Raising a lower bound with batches of operators: one B=C bond and two empty orbitals of the molecule BB=C

The molecule CH₄B₂ (SMILES BB=C, with its heavy atoms numbered from the left). It lies in the yz plane. Bond lengths in Å: B2–C 1.40. We keep 4 electrons in 6 delocalized RHF/6-31G orbitals, named by their main parts, and freeze the other 16. Filled in the mean field: 1 = σ(B2–C), 2 = πx(B2–C). Empty: 3 = px(B1) + πx*(B2–C), 4 = py(B2), 5 = px(B1) − πx*(B2–C), 6 = σ*(B2–C).

Let a_p and b_p remove an up and a down electron from orbital p, and E_pq = a_p†a_q + b_p†b_q. Then H = Σ h_pq E_pq + ½ Σ (pq|rs) (E_pq E_rs − δ_qr E_ps) is defined by these rounded integrals, with h_pq = h_qp and (pq|rs) = (qp|rs) = (rs|pq). Any others are set to zero. That can drop small repulsion integrals, apart from their mean field, which we add to h. With that and the rounding, this H is only a model of the active space. Energies are in millihartree.
h11 = −2333, h22 = −1593, h33 = −1004, h44 = −1328, h55 = −1097, h66 = −1118, h16 = 107, h23 = 188, h25 = 4, h35 = 331
(11|11) = 697, (11|22) = 462, (11|33) = 296, (11|44) = 444, (11|55) = 412, (11|66) = 625, (22|22) = 400, (22|33) = 287, (22|44) = 359, (22|55) = 366, (22|66) = 445, (33|33) = 366, (33|44) = 294, (33|55) = 333, (33|66) = 302, (44|44) = 498, (44|55) = 380, (44|66) = 446, (55|55) = 390, (55|66) = 417, (66|66) = 606
(12|12) = 59, (13|13) = 10, (14|14) = 32, (15|15) = 20, (16|16) = 127, (23|23) = 67, (24|24) = 11, (25|25) = 78, (26|26) = 25, (34|34) = 3, (35|35) = 98, (36|36) = 10, (45|45) = 15, (46|46) = 41, (56|56) = 35
(11|16) = −53, (11|23) = −76, (11|25) = −5, (11|35) = −111, (22|16) = −26, (22|23) = −53, (22|35) = −83, (33|16) = −7, (33|23) = 24, (33|25) = 8, (33|35) = 44, (44|16) = 64, (44|23) = 14, (44|25) = −70, (44|35) = −42, (55|16) = 11, (55|23) = −4, (55|25) = −26, (55|35) = −29, (66|16) = −47, (66|23) = −65, (66|25) = −7, (66|35) = −107
(12|13) = −18, (12|15) = −5, (12|26) = 3, (12|36) = 19, (12|56) = −41, (13|15) = −8, (13|26) = 10, (13|36) = −8, (13|56) = 9, (14|46) = 34, (15|26) = −22, (15|36) = 3, (15|56) = 10, (16|23) = 57, (16|25) = −74, (16|35) = 32, (23|25) = −50, (23|35) = 61, (24|34) = 4, (24|45) = −11, (25|35) = −12, (26|36) = −5, (26|56) = −7, (34|45) = −5, (36|56) = −15

E₀ is the lowest energy of this finite-basis H for 4 electrons with total spin 0. ⟨H⟩ is linear in the moments γ_pq = ⟨E_pq⟩ and Γ(pq|rs) = ⟨E_pq E_rs⟩ − δ_qr γ_ps, the spin-free one- and two-electron reduced density matrices (RDMs). As H is real, we can take the state to be real, with γ_pq = γ_qp and Γ(pq|rs) = Γ(rs|pq) = Γ(qp|sr). Minimizing ⟨H⟩ over all values of the moments that meet a chosen set of necessary conditions is a semidefinite program, and gives a lower bound (the variational 2-RDM method, or bootstrap).

Our operators are the excitations E_pq, the triplet excitations M_pq = √6 b_p†a_q, the singlet pairs S_pq = b_q a_p + b_p a_q, the triplet pairs T_pq = √6 a_q a_p, the hole pairs S† and T†, and c_p = √2 a_p and c†. The square roots only clear fractions. Averaging a state over all directions of its spin leaves γ and Γ unchanged, so we always do so, for trial states too. Then γ and Γ determine the averages of our operators' products, through ⟨a_p†a_q⟩ = γ_pq/2, ⟨a_p†b_r†b_s a_q⟩ = [2Γ(pq|rs) + Γ(ps|rq)]/6 and ⟨a_p†a_r†a_s a_q⟩ = [Γ(pq|rs) − Γ(ps|rq)]/6, and the same with a and b exchanged.

The N-representability conditions that we impose are:
- Sum rules, two for the number of electrons and one for the total spin: Σ γ_pp = 4, Σ_r Γ(pq|rr) = 3γ_pq and Σ_r Γ(pr|rq) = 0.
- The square O†O has ⟨O†O⟩ ≥ 0 for every real combination O of the operators in a chosen basis, so that their moment matrix ⟨A†B⟩ is positive semidefinite. It has a block for each type of operator, and the constant 1 counts as type E. Complete blocks give the P (S, T), Q (S†, T†) and G (E, M) conditions.

For a cubic operator O, the three-body terms cancel in the anticommutator {O†, O} = O†O + OO†, which we take as its square. So ⟨{O†, O}⟩ ≥ 0 is one more condition on the same moments (Erdahl). Cubic operators in the basis get blocks of their own, with entries ⟨{A†, B}⟩. The blocks Ec and Ma hold the products E_pq c_r (spin 1/2) and M_pq a_r (spin 3/2), and if complete they give the T2 condition. Sc and Ta hold S_pq c_r (spin 1/2) and T_pq a_r (spin 3/2), and give T1. Not all are independent, as S_pq c_r + S_qr c_p + S_rp c_q = 0.

This H is small enough to diagonalize, so we do that first. To make a trial state, we take the main kets of the exact lowest state, and optimize and round their amplitudes. This trial state, which we don't normalize, gives an upper bound. In its kets, pq creates the singlet pair a_p†b_q† + a_q†b_p†, and pp creates a_p†b_p†.
ψ = 1000|11 22⟩ − 140|11 33⟩ + 93|11 35⟩ − 84|11 55⟩ − 50|22 66⟩ − 20|22 44⟩ − 19|12 56⟩ + 19|16 25⟩ − 18|16 23⟩ + 14|12 36⟩ − 12|11 66⟩ − 11|22 55⟩ − 10|11 44⟩ + 10|33 66⟩ − 7|35 66⟩ + 7|55 66⟩ + 6|11 25⟩ + 5|11 23⟩ + 4|22 35⟩ − 3|22 33⟩ + 2|16 22⟩ + 2|23 44⟩ − 2|25 44⟩ + 2|33 44⟩ − 2|35 44⟩
Its energy is U ≈ −5071.965, and its correlation energy, counted from its first ket, is 47. The orbitals hold 1.99, 1.91, 0.06, 0.00, 0.03 and 0.01 electrons. By the gap we mean U minus the lower bound, and by a gain or loss a rise or fall of the lower bound. We also use E₀ to judge our progress and decide when to stop.

We start with every linear and quadratic operator in the basis. The bound is then −5073.557.

For a large molecule, one solve for each operator is too slow, so here we add batches of up to 7. A candidate is an operator or small group that would give its block a negative eigenvalue at the minimizer, and its square is that of the lowest eigenvector. In each round we shortlist up to 80 candidates, by cheap estimates that use ψ. Choices are made before rounding, and ties or very near ties are broken arbitrarily. Gains, losses and computed bounds follow from the rounded gaps, so a very small gain or loss shows as zero. Moments, matrix entries, weights and other diagnostics are each rounded from unrounded values, so they can disagree in the last digits, or show as zero when small. Numbers are computed in floating point unless they are called proved. Proved bounds are rounded outwards, and the windows between them come from the printed numbers, as do percentages. By the minimizer we mean the optimal moments, taken near their analytic centre if they aren't unique.

If a square averages to −v at the minimizer, forcing it up to zero should raise the bound by about kv²/2, where k is its stiffness. A new operator often gains more than that, since it allows other squares too. One extra solve gives the stiffness of every square: 1/k = gᵀ(∇²Φ)⁻¹g, where g is the gradient of that average with respect to the independent moments, and Φ = −μ Σ log det is the interior-point solver's barrier, summed over the blocks and scalar inequalities, at the central path's point with μ = gap/200.

Candidates can overlap, if they push the minimizer the same way. With C_ij = g_iᵀ(∇²Φ)⁻¹g_j, the overlap of two is C_ij/√(C_ii C_jj), and a batch's joint estimate is the maximum of w·v − wᵀCw/2 over weights w ≥ 0. We fill batches in several ways: by violation per operator, by estimate per operator, by whatever adds most to the joint estimate per operator, and by estimate within each of the two most promising blocks, if that gives a full batch that is new. To offset the factors √6, we divide the violations in blocks Ma and Ta by 1.5 before comparing them. We then solve again for each batch and keep the best. The gains of single candidates and pairs are shown only for comparison, and the pairs are mostly those with the lowest and highest overlaps.

The dual solution is a certificate: it writes ⟨H⟩ as the bound plus nonnegative terms, such as weighted squares. A term's slack is its value in ψ, so the slacks add up to the gap and show where the bound, or ψ, falls short. In a tight certificate, an operator's square can therefore have a large weight only if the operator nearly annihilates ψ. A certificate's split into squares isn't unique, so squares that we quote in different places can come from different splits.

Round 1. The gap is 1.592.
The candidates in any of the batches:
add | lowest eigenvector of the enlarged matrix | eigenvalue −v | eigenvector's square in ψ | k | kv²/2 | gain
E26c1 | E26c1 | −0.0026 | 0.0028 | 9200 | 0.031 | 0.033
E31c6, E51c6 | 0.7 E51c6 − 0.7 E31c6 | −0.0042 | 0.0012 | 18000 | 0.16 | 0.094
E62c3 | E62c3 | −0.0019 | 0.0011 | 10000 | 0.018 | 0.020
M21a2, M61a6 | 0.8 M21a2 − 0.6 M61a6 | −0.0068 | 0.00072 | 3200 | 0.074 | 0.072
M22a3, M22a5, M63a6, M65a6 | 0.6 M65a6 + 0.5 M22a5 − 0.5 M63a6 − 0.4 M22a3 | −0.0053 | 0.00051 | 4800 | 0.067 | 0.062
M51a6 | M51a6 | −0.0013 | 0.0028 | 13000 | 0.011 | 0.014
S26c1 | S26c1 | −0.0035 | 0.00014 | 7900 | 0.048 | 0.046
Some pairs of them:
one | other | overlap | gain from both
E26c1 | M51a6 | −0.27 | 0.051
M21a2, M61a6 | M22a3, M22a5, M63a6, M65a6 | 0.91 | 0.072
M22a3, M22a5, M63a6, M65a6 | S26c1 | 0.89 | 0.062
The batches:
filled by | candidates | sum of estimates | joint estimate | gain
most violated | S26c1; E26c1; M21a2, M61a6; E31c6, E51c6; E62c3 | 0.331 | 0.16 | 0.136
highest estimates | E31c6, E51c6; S26c1; M21a2, M61a6; E26c1; E62c3 | 0.331 | 0.16 | 0.136
best joint estimate | E31c6, E51c6; M51a6; M21a2, M61a6; S26c1; E26c1 | 0.324 | 0.17 | 0.147
block Ma only | M21a2, M61a6; M22a3, M22a5, M63a6, M65a6; M51a6 | 0.152 | 0.079 | 0.095
We keep E26c1, E31c6, E51c6, M21a2, M51a6, M61a6 and S26c1. Since E31c6 takes an electron from the nearly empty σ*(B2–C), and its adjoint puts an electron into the nearly full σ(B2–C), both nearly annihilate ψ, and its square averages to only 0.0049 there. The new certificate has E31c6 in the square of E31c6 − 0.91 E51c6 − 0.77 E26c1, with weight 22.

Round 2. The gap is 1.445.
Slack in each block or other part of the certificate, leaving out any that rounds to zero: E 0.87, M 0.09, S 0.09, S† 0.06, T 0.21, Ec 0.08, Ma 0.05.
Terms with most slack, taking at most one from each block: the square of E16 − 0.89 E25 + 0.6 E23 + 1.13 + … with weight 144 has 0.35; the square of T16 − 0.63 T25 + 0.15 T23 − 0.09 T35 with weight 102 has 0.15; the square of E31c6 − 0.91 E51c6 − 0.77 E26c1 with weight 22 has 0.08.
The off-diagonal moments that lower the minimizer's energy most, relative to ψ, are γ35 = −0.0447 (−0.0432 in ψ; coefficient 662 in ⟨H⟩, counting every term with this moment), Γ(16|16) = −0.108 (−0.101 in ψ; coefficient 127 in ⟨H⟩), Γ(16|25) = 0.116 (0.109 in ψ; coefficient −148 in ⟨H⟩) and Γ(14|14) = −0.058 (−0.039 in ψ; coefficient 32 in ⟨H⟩).
The candidates in any of the batches:
add | eigenvector | −v | in ψ | k | kv²/2 | gain
E11c2, E12c1 | 0.7 E31c6 − 0.7 E51c6 − 0.2 E26c1 − 0.2 E12c1 + … | −0.00081 | 0.00089 | 160000 | 0.052 | 0.046
E15c6 | 0.7 E51c6 − 0.6 E31c6 + 0.4 E26c1 + 0.011 E15c6 | −0.00039 | 0.0010 | 160000 | 0.012 | 0.018
E61c3, E62c6 | 0.7 E31c6 − 0.6 E51c6 + 0.4 E62c6 − 0.1 E26c1 + … | −0.0019 | 0.0014 | 48000 | 0.087 | 0.104
E62c1 | 0.9 E26c1 − 0.4 E31c6 + 0.3 E51c6 + 0.013 E62c1 | −0.00045 | 0.0019 | 61000 | 0.006 | 0.014
E65c1 | 0.7 E31c6 − 0.6 E51c6 − 0.4 E26c1 − 0.05 E65c1 | −0.00023 | 0.0013 | 210000 | 0.006 | 0.012
M11a2 | 0.9 M51a6 + 0.5 M11a2 | −0.0034 | 0.0015 | 22000 | 0.13 | 0.119
M15a6 | M51a6 − 0.014 M15a6 | −0.0012 | 0.0021 | 33000 | 0.024 | 0.022
M41a4 | 0.6 M41a4 − 0.6 M61a6 + 0.5 M21a2 | −0.0016 | 0.00015 | 21000 | 0.027 | 0.022
M61a5 | M51a6 + 0.1 M61a5 | −0.0012 | 0.0020 | 39000 | 0.028 | 0.023
M62a3, M62a5 | 0.6 M21a2 − 0.6 M62a5 + 0.5 M62a3 − 0.2 M61a6 | −0.0042 | 0.00031 | 7900 | 0.070 | 0.098
M62a6 | M51a6 + 0.3 M62a6 | −0.0024 | 0.0017 | 33000 | 0.10 | 0.062
S11c6, S25c1 | 0.9 S11c6 + 0.5 S25c1 | −0.0020 | 0.0031 | 5300 | 0.011 | 0.012
Some pairs of them:
one | other | overlap | gain from both
M11a2 | M62a3, M62a5 | 0.56 | 0.137
M11a2 | M62a6 | 0.89 | 0.167
M41a4 | M62a3, M62a5 | −0.46 | 0.236
M61a5 | M62a6 | 0.82 | 0.071
The batches:
filled by | candidates | sum of estimates | joint estimate | gain
most violated | M11a2; M62a6; M62a3, M62a5; M41a4; S11c6, S25c1 | 0.338 | 0.27 | 0.274
highest estimates | M11a2; M62a6; E61c3, E62c6; M62a3, M62a5; M61a5 | 0.415 | 0.14 | 0.178
best joint estimate | M11a2; M41a4; E15c6; M62a3, M62a5; E11c2, E12c1 | 0.291 | 0.30 | 0.297
block Ma only | M11a2; M62a6; M62a3, M62a5; M61a5; M41a4; M15a6 | 0.379 | 0.27 | 0.289
block Ec only | E61c3, E62c6; E11c2, E12c1; E15c6; E62c1; E65c1 | 0.163 | 0.10 | 0.184
We keep E11c2, E12c1, E15c6, M11a2, M41a4, M62a3 and M62a5.

Round 3. The gap is 1.148.
The candidates in any of the batches:
add | eigenvector | −v | in ψ | k | kv²/2 | gain
E11c5, E15c1, E22c5, E25c2 | 0.8 E26c1 − 0.4 E15c1 − 0.3 E25c2 − 0.2 E51c6 + … | −0.00078 | 0.0016 | 32000 | 0.010 | 0.010
E16c5 | 0.8 E51c6 − 0.6 E31c6 + 0.2 E26c1 − 0.005 E16c5 + … | −0.000062 | 0.00056 | 620000 | 0.001 | 0.005
E61c3 | 0.8 E51c6 − 0.6 E31c6 + 0.2 E26c1 − 0.04 E61c3 + … | −0.00023 | 0.00038 | 490000 | 0.013 | 0.015
E61c5 | 0.8 E51c6 − 0.6 E31c6 + 0.1 E26c1 + 0.06 E61c5 + … | −0.00027 | 0.00036 | 460000 | 0.017 | 0.018
M11a5, M21a6 | M21a6 + 0.2 M11a5 + 0.2 M51a6 + 0.1 M11a2 | −0.0020 | 0.0026 | 6800 | 0.014 | 0.012
M12a6, M21a6, M63a6, M65a6 | 0.7 M21a6 + 0.5 M65a6 − 0.3 M63a6 + 0.3 M51a6 + … | −0.0030 | 0.0019 | 9200 | 0.041 | 0.041
M13a6 | 0.8 M51a6 + 0.6 M11a2 − 0.011 M13a6 | −0.00059 | 0.0015 | 120000 | 0.021 | 0.020
M21a6, M63a6, M65a6 | 0.8 M21a6 + 0.4 M65a6 + 0.3 M51a6 − 0.2 M63a6 + … | −0.0027 | 0.0021 | 7600 | 0.028 | 0.025
M31a6 | 0.8 M51a6 + 0.5 M11a2 − 0.4 M31a6 | −0.00043 | 0.00037 | 33000 | 0.003 | 0.007
M61a3 | 0.7 M51a6 + 0.7 M11a2 + 0.08 M61a3 | −0.00069 | 0.0010 | 98000 | 0.023 | 0.026
M62a6 | 0.9 M11a2 + 0.4 M51a6 − 0.4 M62a6 | −0.00054 | 0.00033 | 42000 | 0.006 | 0.011
S22c4, S33c4, S35c4, S55c4 | S22c4 − 0.2 S35c4 + 0.1 S33c4 + 0.08 S55c4 | −0.0023 | 0.0045 | 1700 | 0.004 | 0.004
Some pairs of them:
one | other | overlap | gain from both
E16c5 | E61c3 | 0.92 | 0.022
E61c3 | E61c5 | 0.98 | 0.020
E61c3 | M12a6, M21a6, M63a6, M65a6 | 0.11 | 0.053
M31a6 | S22c4, S33c4, S35c4, S55c4 | −0.46 | 0.019
The batches:
filled by | candidates | sum of estimates | joint estimate | gain
most violated | M11a5, M21a6; S22c4, S33c4, S35c4, S55c4; M61a3 | 0.041 | 0.027 | 0.030
highest estimates | M61a3; M13a6; E61c5; E61c3; M21a6, M63a6, M65a6 | 0.102 | 0.051 | 0.073
best joint estimate | M61a3; E61c5; M12a6, M21a6, M63a6, M65a6; M31a6 | 0.084 | 0.064 | 0.092
block Ma only | M61a3; M13a6; M12a6, M21a6, M63a6, M65a6; M62a6 | 0.091 | 0.051 | 0.075
block Ec only | E61c5; E61c3; E11c5, E15c1, E22c5, E25c2; E16c5 | 0.041 | 0.025 | 0.033
We keep E61c5, M12a6, M21a6, M31a6, M61a3, M63a6 and M65a6. Since E61c5 takes an electron from the nearly empty px(B1) − πx*(B2–C), and its adjoint takes an electron from the nearly empty σ*(B2–C), both nearly annihilate ψ, and its square averages to only 0.092 there. The new certificate has E61c5 in the square of E51c6 − 0.73 E31c6 + 0.24 E26c1 + 0.06 E61c5 + …, with weight 35.

Round 4. The gap is 1.056.
The candidates in any of the batches:
add | eigenvector | −v | in ψ | k | kv²/2 | gain
E13c6 | 0.8 E51c6 − 0.6 E31c6 + 0.2 E26c1 + 0.004 E13c6 + … | −0.000042 | 0.00048 | 450000 | <0.001 | 0.002
E32c3, E52c3 | 0.8 E51c6 − 0.6 E31c6 + 0.2 E26c1 + 0.1 E12c1 + … | −0.000052 | 0.00032 | 540000 | 0.001 | 0.003
E32c5, E62c6 | 0.8 E51c6 − 0.5 E31c6 + 0.2 E26c1 − 0.1 E62c6 + … | −0.00013 | 0.00028 | 430000 | 0.004 | 0.007
E65c1 | 0.8 E51c6 − 0.6 E31c6 + 0.2 E26c1 + 0.07 E65c1 + … | −0.000084 | 0.00032 | 390000 | 0.001 | 0.004
E66c2 | 0.8 E51c6 − 0.6 E31c6 + 0.2 E26c1 + 0.04 E66c2 + … | −0.000055 | 0.00033 | 520000 | 0.001 | 0.003
M11a5 | 0.7 M65a6 + 0.5 M51a6 − 0.4 M63a6 − 0.3 M11a5 + … | −0.00043 | 0.00061 | 110000 | 0.010 | 0.014
M11a6 | 0.7 M21a2 − 0.6 M61a6 − 0.3 M11a6 − 0.2 M62a5 + … | −0.00074 | 0.00090 | 14000 | 0.004 | 0.013
M11a6, M21a5 | 0.7 M11a6 − 0.6 M21a2 + 0.5 M61a6 + 0.1 M21a5 + … | −0.0020 | 0.0010 | 6200 | 0.012 | 0.020
M13a6 | 0.7 M51a6 + 0.6 M11a2 − 0.3 M31a6 − 0.008 M13a6 + … | −0.00035 | 0.00040 | 220000 | 0.013 | 0.016
M21a5, M22a6 | 0.6 M61a6 − 0.6 M21a2 − 0.5 M22a6 + 0.2 M21a5 + … | −0.0022 | 0.0021 | 3100 | 0.008 | 0.018
M32a6 | 0.7 M21a2 − 0.5 M62a5 + 0.4 M62a3 − 0.05 M32a6 + … | −0.00018 | 0.00041 | 18000 | <0.001 | 0.001
M44a5 | 0.9 M44a5 + 0.3 M21a6 + 0.3 M65a6 − 0.2 M63a6 + … | −0.00027 | 0.00047 | 30000 | 0.001 | 0.003
M44a6 | 0.6 M41a4 − 0.6 M61a6 + 0.4 M21a2 + 0.3 M44a6 + … | −0.000072 | 0.000086 | 190000 | <0.001 | 0.002
M61a2 | 0.7 M65a6 − 0.5 M63a6 + 0.4 M51a6 + 0.017 M61a2 + … | −0.00081 | 0.00040 | 80000 | 0.026 | 0.035
M61a5 | 0.8 M51a6 − 0.4 M31a6 + 0.3 M11a2 + 0.1 M61a5 + … | −0.00025 | 0.00049 | 98000 | 0.003 | 0.007
M62a6 | 0.6 M51a6 + 0.4 M62a6 + 0.4 M65a6 − 0.3 M63a6 + … | −0.00035 | 0.00084 | 77000 | 0.005 | 0.009
Some pairs of them:
one | other | overlap | gain from both
E13c6 | E65c1 | 0.94 | 0.004
E32c3, E52c3 | E66c2 | 0.98 | 0.006
E32c3, E52c3 | M62a6 | 0.05 | 0.011
M32a6 | M44a6 | −0.21 | 0.004
The batches:
filled by | candidates | sum of estimates | joint estimate | gain
most violated | M21a5, M22a6; M61a2; M11a6; M11a5; M62a6; M13a6 | 0.066 | 0.043 | 0.103
highest estimates | M61a2; M13a6; M11a5; M11a6, M21a5; M62a6; M61a5 | 0.069 | 0.049 | 0.119
best joint estimate | M61a2; M13a6; M11a6, M21a5; M44a6; M44a5; M32a6 | 0.052 | 0.052 | 0.072
block Ec only | E32c5, E62c6; E65c1; E66c2; E13c6; E32c3, E52c3 | 0.007 | 0.004 | 0.026
We keep M11a5, M11a6, M13a6, M21a5, M61a2, M61a5 and M62a6.

Round 5. The gap is 0.937.
The candidates in any of the batches:
add | eigenvector | −v | in ψ | k | kv²/2 | gain
E32c5, E62c6 | 0.8 E51c6 − 0.6 E31c6 + 0.2 E26c1 − 0.1 E62c6 + … | −0.000083 | 0.00032 | 190000 | 0.001 | 0.003
E36c1 | 0.7 E51c6 − 0.6 E31c6 + 0.3 E26c1 + 0.09 E36c1 + … | −0.000074 | 0.00043 | 140000 | <0.001 | 0.002
E56c1 | 0.8 E51c6 − 0.6 E31c6 + 0.3 E26c1 − 0.05 E56c1 + … | −0.000045 | 0.00044 | 170000 | <0.001 | 0.002
E62c1 | 0.7 E51c6 − 0.6 E31c6 + 0.3 E26c1 + 0.004 E62c1 + … | −0.000048 | 0.00050 | 180000 | <0.001 | 0.002
E65c1 | 0.8 E51c6 − 0.6 E31c6 + 0.2 E26c1 + 0.08 E65c1 + … | −0.00010 | 0.00037 | 170000 | 0.001 | 0.003
E66c2 | 0.8 E51c6 − 0.6 E31c6 + 0.2 E26c1 + 0.04 E66c2 + … | −0.000044 | 0.00037 | 190000 | <0.001 | 0.002
M11a3 | 0.7 M11a3 − 0.5 M11a5 − 0.3 M21a6 − 0.2 M11a2 + … | −0.0011 | 0.0011 | 31000 | 0.019 | 0.032
M15a6 | 0.8 M62a6 + 0.4 M11a2 − 0.3 M61a5 + 0.03 M15a6 + … | −0.00076 | 0.00051 | 100000 | 0.029 | 0.034
M22a6 | 0.9 M11a6 + 0.4 M22a6 − 0.2 M41a4 − 0.06 M62a3 + … | −0.00031 | 0.000083 | 120000 | 0.006 | 0.008
M23a5 | 0.6 M11a2 − 0.6 M61a5 + 0.5 M62a6 + 0.011 M23a5 + … | −0.00043 | 0.00023 | 190000 | 0.018 | 0.023
M32a5 | 0.6 M61a5 − 0.6 M11a2 − 0.5 M62a6 − 0.08 M32a5 + … | −0.00046 | 0.00026 | 150000 | 0.016 | 0.023
M33a6, M53a6, M55a6 | 0.7 M11a6 − 0.5 M55a6 − 0.4 M33a6 + 0.2 M53a6 + … | −0.00095 | 0.00018 | 41000 | 0.019 | 0.023
M51a2 | 0.7 M21a2 − 0.7 M61a6 − 0.1 M62a5 + 0.009 M51a2 + … | −0.00022 | 0.00016 | 94000 | 0.002 | 0.008
M52a3 | 0.7 M11a2 − 0.5 M61a5 + 0.4 M62a6 − 0.1 M52a3 + … | −0.00036 | 0.00029 | 190000 | 0.012 | 0.019
M52a5 | 0.7 M11a2 − 0.5 M61a5 + 0.4 M62a6 − 0.09 M52a5 + … | −0.00022 | 0.00030 | 230000 | 0.006 | 0.011
Some pairs of them:
one | other | overlap | gain from both
E32c5, E62c6 | E36c1 | 0.91 | 0.004
E32c5, E62c6 | E66c2 | 0.98 | 0.007
E56c1 | E66c2 | 0.97 | 0.002
M15a6 | M33a6, M53a6, M55a6 | −0.28 | 0.078
The batches:
filled by | candidates | sum of estimates | joint estimate | gain
most violated | M11a3; M15a6; M32a5; M23a5; M52a3; M22a6; M52a5 | 0.106 | 0.052 | 0.282
highest estimates | M15a6; M11a3; M23a5; M32a5; M52a3; M22a6; M52a5 | 0.106 | 0.052 | 0.282
best joint estimate | M15a6; M33a6, M53a6, M55a6; M32a5; M11a3; M51a2 | 0.085 | 0.088 | 0.137
block Ec only | E65c1; E36c1; E32c5, E62c6; E62c1; E66c2; E56c1 | 0.002 | 0.001 | 0.011
We keep M11a3, M15a6, M22a6, M23a5, M32a5, M52a3 and M52a5.

Round 6. The gap is 0.655.
The candidates in any of the batches:
add | eigenvector | −v | in ψ | k | kv²/2 | gain
M23a6 | 0.6 M11a6 − 0.5 M21a2 + 0.4 M61a6 + 0.007 M23a6 + … | −0.00018 | 0.00019 | 400000 | 0.006 | 0.010
M31a2 | 0.7 M21a2 − 0.6 M61a6 + 0.4 M11a6 + 0.015 M31a2 + … | −0.00055 | 0.00027 | 68000 | 0.010 | 0.020
M32a3 | 0.5 M32a3 − 0.5 M11a2 + 0.4 M52a5 − 0.4 M32a5 + … | −0.00020 | 0.00015 | 93000 | 0.002 | 0.003
M32a6 | 0.7 M21a2 − 0.5 M61a6 + 0.3 M41a4 − 0.04 M32a6 + … | −0.00015 | 0.00031 | 480000 | 0.005 | 0.009
M33a5 | 0.5 M32a5 + 0.4 M11a5 − 0.4 M11a3 + 0.2 M33a5 + … | −0.00010 | 0.00067 | 120000 | 0.001 | 0.003
M42a4 | 0.8 M42a4 − 0.3 M52a5 + 0.3 M32a5 − 0.2 M61a5 + … | −0.00039 | 0.00020 | 26000 | 0.002 | 0.003
M43a4 | 0.6 M43a4 − 0.5 M52a3 − 0.3 M65a6 + 0.3 M11a5 + … | −0.000062 | 0.000065 | 350000 | 0.001 | 0.003
M44a6 | 0.9 M44a6 + 0.2 M21a2 − 0.2 M61a6 + 0.2 M41a4 + … | −0.00019 | 0.000042 | 70000 | 0.001 | 0.003
M51a2 | 0.7 M21a2 − 0.6 M61a6 + 0.2 M11a6 + 0.011 M51a2 + … | −0.00040 | 0.00020 | 170000 | 0.014 | 0.021
Some pairs of them:
one | other | overlap | gain from both
M32a3 | M42a4 | 0.87 | 0.003
M32a3 | M43a4 | −0.29 | 0.007
M32a6 | M44a6 | 0.01 | 0.012
M42a4 | M44a6 | 0.79 | 0.004
The batches:
filled by | candidates | sum of estimates | joint estimate | gain
most violated | M31a2; M51a2; M42a4; M32a3; M44a6; M23a6; M32a6 | 0.040 | 0.025 | 0.050
highest estimates | M51a2; M31a2; M23a6; M32a6; M42a4; M32a3; M44a6 | 0.040 | 0.025 | 0.050
best joint estimate | M51a2; M32a6; M42a4; M31a2; M33a5; M43a4; M32a3 | 0.035 | 0.026 | 0.055
We keep M31a2, M32a3, M32a6, M33a5, M42a4, M43a4 and M51a2.

Round 7. The gap is 0.600.
Slack by part: E 0.28, M 0.02, S 0.08, S† 0.05, T 0.02, Ma 0.15.
The candidates in any of the batches:
add | eigenvector | −v | in ψ | k | kv²/2 | gain
M13a4, M14a5, M42a6, M62a4 | M62a4 + 0.3 M42a6 − 0.04 M14a5 − 0.03 M13a4 | −0.00063 | 0.0026 | 12000 | 0.002 | 0.003
M13a5 | 0.7 M21a2 − 0.4 M61a6 + 0.4 M11a6 + 0.01 M13a5 + … | −0.000068 | 0.00020 | 350000 | 0.001 | 0.004
M21a3 | 0.6 M21a5 − 0.6 M22a6 − 0.4 M21a3 + 0.3 M11a6 + … | −0.0013 | 0.0014 | 27000 | 0.023 | 0.034
M22a3 | 0.4 M11a5 − 0.4 M52a3 + 0.4 M33a5 + 0.3 M22a3 + … | −0.00019 | 0.00025 | 250000 | 0.005 | 0.011
M23a6 | 0.9 M11a6 + 0.4 M22a6 + 0.05 M21a5 + 0.005 M23a6 + … | −0.000041 | 0.000033 | 320000 | <0.001 | 0.002
M25a6 | 0.8 M11a6 − 0.3 M21a2 + 0.3 M22a6 + 0.004 M25a6 + … | −0.000050 | 0.000060 | 240000 | <0.001 | 0.003
M53a5 | 0.4 M52a3 − 0.4 M11a5 + 0.4 M32a5 − 0.3 M53a5 + … | −0.00016 | 0.00019 | 350000 | 0.004 | 0.011
M53a6 | 0.9 M11a6 + 0.3 M22a6 − 0.2 M21a2 + 0.05 M53a6 + … | −0.000058 | 0.00020 | 260000 | <0.001 | 0.003
Some pairs of them:
one | other | overlap | gain from both
M13a5 | M25a6 | 0.11 | 0.008
M22a3 | M53a5 | 0.93 | 0.011
M25a6 | M53a5 | −0.11 | 0.015
M25a6 | M53a6 | 0.87 | 0.004
The batches:
filled by | candidates | sum of estimates | joint estimate | gain
most violated | M21a3; M22a3; M13a4, M14a5, M42a6, M62a4; M53a5 | 0.034 | 0.028 | 0.042
highest estimates | M21a3; M22a3; M53a5; M13a5; M53a6; M25a6; M23a6 | 0.033 | 0.029 | 0.062
best joint estimate | M21a3; M22a3; M25a6; M13a5; M53a6; M53a5; M23a6 | 0.033 | 0.029 | 0.062
We keep M13a5, M21a3, M22a3, M23a6, M25a6, M53a5 and M53a6. To see why M62a5 and M13a5 go together, note that (M62a5)†|16 23⟩ = −(M13a5)†|11 22⟩ and (M62a5)†|12 36⟩ = (M13a5)†|11 22⟩. In ψ, |16 23⟩, |12 36⟩ and |11 22⟩ have amplitudes −18, 14 and 1000, so they cancel in the adjoint of M62a5 − 0.032 M13a5. Its square averages to 0.0022 in ψ, against 0.0083 for M62a5 alone.

Round 8. The gap is 0.538.
Terms with most slack: the square of E16 − 0.5 E25 + 0.19 E23 + 0.68 + … with weight 328 has 0.21; the square of M21a5 − 0.86 M22a6 + 0.84 M11a6 − 0.72 M21a3 + … with weight 18 has 0.07.
The candidates in any of the batches:
add | eigenvector | −v | in ψ | k | kv²/2 | gain
M12a3, M12a5 | 0.4 M12a3 − 0.4 M21a5 + 0.4 M21a3 − 0.4 M21a2 + … | −0.00080 | 0.00052 | 25000 | 0.008 | 0.024
M31a3 | 0.6 M21a2 − 0.4 M22a6 − 0.3 M62a5 − 0.1 M31a3 + … | −0.00020 | 0.00028 | 190000 | 0.004 | 0.010
M31a5, M51a3 | 0.6 M31a5 − 0.4 M32a6 − 0.4 M61a6 + 0.3 M21a2 + … | −0.00080 | 0.00028 | 44000 | 0.014 | 0.040
M35a6 | 0.6 M53a6 + 0.4 M11a6 + 0.4 M22a6 + 0.3 M35a6 + … | −0.00051 | 0.00068 | 46000 | 0.006 | 0.011
M52a6 | 0.6 M21a2 − 0.4 M22a6 + 0.4 M52a6 − 0.3 M32a6 + … | −0.00058 | 0.00023 | 100000 | 0.017 | 0.021
M55a6 | 0.5 M53a6 + 0.5 M11a6 − 0.5 M55a6 + 0.3 M22a6 + … | −0.00035 | 0.00076 | 54000 | 0.003 | 0.007
Some pairs of them:
one | other | overlap | gain from both
M12a3, M12a5 | M31a3 | 0.10 | 0.042
M12a3, M12a5 | M35a6 | −0.22 | 0.048
M31a5, M51a3 | M35a6 | 0.78 | 0.043
M35a6 | M55a6 | 0.67 | 0.012
The batches:
filled by | candidates | sum of estimates | joint estimate | gain
most violated | M52a6; M35a6; M31a5, M51a3; M12a3, M12a5; M55a6 | 0.048 | 0.039 | 0.095
highest estimates | M52a6; M31a5, M51a3; M35a6; M31a3; M12a3, M12a5 | 0.049 | 0.039 | 0.094
best joint estimate | M52a6; M31a5, M51a3; M12a3, M12a5; M55a6; M35a6 | 0.048 | 0.039 | 0.095
We keep M12a3, M12a5, M31a5, M35a6, M51a3, M52a6 and M55a6.

With 56 operators added, the bound is −5072.408 and the gap is 0.443. We stop here to keep the program small.

To judge what completing one block would gain, we can add up kv²/2 over the negative eigenvectors that it would have at the last minimizer:
block | lowest eigenvalue | Σ kv²/2 | gain
Ec | −0.0026 | 0.66 | 0.388
Ma | −0.0023 | 0.16 | 0.101
Sc | −0.0026 | 0.11 | 0.113
Ta | 0.0006 | 0 | 0.000
Completing every cubic block would leave a gap of 0.055.

Call an orbital full if it holds over 1.5 electrons in ψ, empty if under 0.5, and otherwise half-full. This is what the bound loses when a whole class of operators is taken out of the basis, leaving aside the constant and any linear operators:
block | takes electrons from | puts them into | operators | loss
Ec | full, full | full | 2 | 0.000
Ec | empty, empty | full | 1 | 0.000
Ec | empty, full | full | 1 | 0.000
Ec | empty, full | empty | 3 | 0.000
Ma | full, full | full | 2 | 0.024
Ma | empty, full | full | 11 | 0.231
Ma | empty, empty | full | 6 | 0.126
Ma | full, full | empty | 3 | 0.098
Ma | empty, full | empty | 18 | 0.438
Ma | empty, empty | empty | 8 | 0.078
Sc | empty, full, full | – | 1 | 0.000

The sum-of-squares certificate for the conditions that we chose, rounded to rational numbers and verified in exact arithmetic, proves E₀ ≥ −5072.409. These are some of its main squares:
weight | operator | slack
98 | M62a6 + 0.86 M52a5 + 0.55 M32a3 + 0.53 M42a4 + … | 0.005
78 | M11a2 − 0.64 M32a3 − 0.57 M42a4 − 0.21 M61a5 + … | 0.007
76 | M63a6 − 0.95 M11a3 + 0.83 M53a5 + 0.81 M43a4 + … | 0.001
40 | M65a6 − 0.78 M22a3 − 0.72 M11a5 − 0.69 M42a4 + … | 0.008
31 | M31a5 − 0.63 M32a6 − 0.62 M22a6 − 0.53 M61a6 + … | 0.021
22 | M21a2 + 0.48 M41a4 − 0.38 M21a3 + 0.38 M21a5 + … | 0.008

With the trial state, we have proved −5072.409 ≤ E₀ ≤ −5071.965, a window of 0.444, or 0.94% of ψ's correlation energy. Our earlier diagonalization gave E₀ ≈ −5072.003, so the lower bound is off by 0.406 and the upper by 0.038.